A sum of squares for a periodic Anderson model on an infinite decorated chain of three sites per cell

The operator cᵢσ removes an electron of spin σ, with nᵢσ = c†ᵢσcᵢσ and nᵢ = nᵢ↑ + nᵢ↓. Summing over both spins, over sites 1, 2 and 3 and over the bonds 1–2, 1–5, 2–3, 3–6, h = −Σ t(c†ᵢσcⱼσ + h.c.) + Σ U nᵢ↑nᵢ↓ + Σ ε nᵢ. The number of particles is free. H is the sum of h over all shifts of the site numbers by multiples of 3. Enclose the ground-state energy per cell, e₀, for
  t = −1 on 1–2, 3–6 and 3 elsewhere; U = 2 on site 2 and 0 elsewhere; ε = −3 on site 2 and 0 elsewhere

The aim is to write the energy as a constant plus squares A†A, whose means cannot be negative. H is unchanged by complex conjugation, ↑ ↔ ↓ and shifts. Average the ground state over the group that these generate, and write ≃ between operators that then have equal means. Then h ≃ −6n₂↑ + 4c†₁↑c₂↑ − 12c†₁↑c₅↑ − 12c†₂↑c₃↑ + 4c†₃↑c₆↑ + 2n₂↑n₂↓. Take
  A₁ = 9c₁↑ + 3c₃↑ − 4c₄↑ − 10c₅↑ + 10c₆↑
    A₁†A₁ = 81n₁↑ + 9n₃↑ + 16n₄↑ + 100n₅↑ + 100n₆↑ + (27c†₁↑c₃↑ − 36c†₁↑c₄↑ − 90c†₁↑c₅↑ + 90c†₁↑c₆↑ − 12c†₃↑c₄↑ − 30c†₃↑c₅↑ + 30c†₃↑c₆↑ + 40c†₄↑c₅↑ − 40c†₄↑c₆↑ − 100c†₅↑c₆↑ + h.c.) ≃ 97n₁↑ + 100n₂↑ + 109n₃↑ + 80c†₁↑c₂↑ − 26c†₁↑c₃↑ − 72c†₁↑c₄↑ − 180c†₁↑c₅↑ + 180c†₁↑c₆↑ − 200c†₂↑c₃↑ − 24c†₃↑c₄↑ − 60c†₃↑c₅↑ + 60c†₃↑c₆↑
  A₂ = 6c†₃↑ − 2c†₄↑ − 5c†₅↑ − 7c†₆↑
    A₂†A₂ = 114 − 36n₃↑ − 4n₄↑ − 25n₅↑ − 49n₆↑ + (12c†₃↑c₄↑ + 30c†₃↑c₅↑ + 42c†₃↑c₆↑ − 10c†₄↑c₅↑ − 14c†₄↑c₆↑ − 35c†₅↑c₆↑ + h.c.) ≃ 114 − 4n₁↑ − 25n₂↑ − 85n₃↑ − 20c†₁↑c₂↑ − 28c†₁↑c₃↑ − 70c†₂↑c₃↑ + 24c†₃↑c₄↑ + 60c†₃↑c₅↑ + 84c†₃↑c₆↑
  A₃ = 6c†₁↑ − 2c†₄↑ + 10c†₅↑ + 5c†₆↑ − n₅↓c†₅↑
    A₃†A₃ = 165 − 36n₁↑ − 4n₄↑ − 100n₅↑ − 19n₅↓ − 25n₆↑ + 19n₅↑n₅↓ + (12c†₁↑c₄↑ − 60c†₁↑c₅↑ − 30c†₁↑c₆↑ + 20c†₄↑c₅↑ + 10c†₄↑c₆↑ − 50c†₅↑c₆↑ + 6n₅↓c†₁↑c₅↑ − 2n₅↓c†₄↑c₅↑ + 5n₅↓c†₅↑c₆↑ + h.c.) ≃ 165 − 40n₁↑ − 119n₂↑ − 25n₃↑ + 40c†₁↑c₂↑ + 20c†₁↑c₃↑ + 24c†₁↑c₄↑ − 120c†₁↑c₅↑ − 60c†₁↑c₆↑ − 100c†₂↑c₃↑ + 19n₂↑n₂↓ − 4n₂↑c†₁↓c₂↓ + 10n₂↑c†₂↓c₃↓ + 12n₅↑c†₁↓c₅↓
  A₄ = 3c†₅↓c₁↓ − 2n₅↑n₅↓
    A₄†A₄ = 9n₁↓ − 9n₁↓n₅↓ + 4n₅↑n₅↓ − (6n₅↑c†₁↓c₅↓ + h.c.) ≃ 9n₁↑ − 9n₁↑n₅↑ + 4n₂↑n₂↓ − 12n₅↑c†₁↓c₅↓
  A₅ = n₃↓ + c†₃↓c₆↓ (a G condition, as squares of one-body operators are called)
    A₅†A₅ = n₃↓ + n₆↓ − n₃↓n₆↓ + (c†₃↓c₆↓ + h.c.) ≃ 2n₃↑ + 2c†₃↑c₆↑ − n₃↑n₆↑
  A₆ = 3c†₂↓c₃↓ − 5n₂↑n₂↓
    A₆†A₆ = 9n₃↓ + 25n₂↑n₂↓ − 9n₂↓n₃↓ − (15n₂↑c†₂↓c₃↓ + h.c.) ≃ 9n₃↑ + 25n₂↑n₂↓ − 9n₂↑n₃↑ − 30n₂↑c†₂↓c₃↓
Let W = A₁†A₁ + A₂†A₂ + 3A₃†A₃ + 3A₄†A₄ + 21A₅†A₅ + A₆†A₆, and compare it with the energy term by term:
operator | coefficient in W | in 48h
c†₁↑c₂↑ | 80 − 20 + 3·40 = 180 | 192
c†₁↑c₅↑ | −180 + 3·(−120) = −540 | −576
c†₂↑c₃↑ | −200 − 70 + 3·(−100) = −570 | −576
c†₃↑c₆↑ | 60 + 84 + 21·2 = 186 | 192
n₂↑n₂↓ | 3·19 + 3·4 + 25 = 94 | 96
n₂↑ | 100 − 25 + 3·(−119) = −282 | −288
n₁↑ | 97 − 4 + 3·(−40) + 3·9 = 0 | 0
c†₁↑c₃↑ | −26 − 28 + 3·20 = 6 | 0
c†₁↑c₄↑ | −72 + 3·24 = 0 | 0
c†₁↑c₆↑ | 180 + 3·(−60) = 0 | 0
n₃↑ | 109 − 85 + 3·(−25) + 21·2 + 9 = 0 | 0
c†₃↑c₄↑ | −24 + 24 = 0 | 0
c†₃↑c₅↑ | −60 + 60 = 0 | 0
n₅↑c†₁↓c₅↓ | 3·12 + 3·(−12) = 0 | 0
n₂↑c†₁↓c₂↓ | 3·(−4) = −12 | 0
n₂↑c†₂↓c₃↓ | 3·10 − 30 = 0 | 0
n₁↑n₅↑ | 3·(−9) = −27 | 0
n₃↑n₆↑ | 21·(−1) = −21 | 0
n₂↑n₃↑ | −9 | 0
1 | 114 + 3·165 = 609 | 0
So 48h ≃ W − 609 − 6n₂↑ + 12c†₁↑c₂↑ − 6c†₁↑c₃↑ − 36c†₁↑c₅↑ − 6c†₂↑c₃↑ + 6c†₃↑c₆↑ + 27n₁↑n₅↑ + 2n₂↑n₂↓ + 9n₂↑n₃↑ + 21n₃↑n₆↑ + 12n₂↑c†₁↓c₂↓. As ⟨W⟩ ≥ 0 and products of n's have means in [0, 1] and the other terms in [−½, ½], e₀ ≥ (−609 − 6 − 6 − 3 − 18 − 3 − 3 − 6)/48 = −109/8 = −13.625.

For an upper bound, take the state (unnormalized; a ket lists its sites' occupations 0, ↑, ↓ or 2, and its own creation operators stand in the order of those sites, ↑ before ↓), repeated every three sites:
  3|2↑0⟩ + 3|20↑⟩ − 5|↑20⟩ − 3|↑↑↓⟩ + 6|↑↓↑⟩ − 3|↑02⟩ − 3|↓↑↑⟩ + 5|02↑⟩ − 3|0↑2⟩ on sites 1, 5 and 6, with ⟨c†₁↑c₅↑⟩ = ⟨c†₁↓c₅↓⟩ = ⟨c†₅↑c₆↑⟩ = ⟨c†₅↓c₆↓⟩ = 12/35, ⟨n₅↑n₅↓⟩ = 5/14, ⟨n₅↑⟩ = ⟨n₅↓⟩ = 43/70
The blocks are created one after another. Between two of them, hopping has mean 0, and densities are independent. This gives −24·(12/35) = −288/35 from the hopping, 2·(5/14) = 5/7 from the interaction and −6·(43/70) = −129/35 from the site terms. So ⟨h⟩ = −56/5 = −11.2.

Hence −13.625 ≤ e₀ ≤ −11.2, a gap of 29% of the energy that the trial state gains by hopping (8.229). A ring of 6 sites gives −12.603 (uncertified).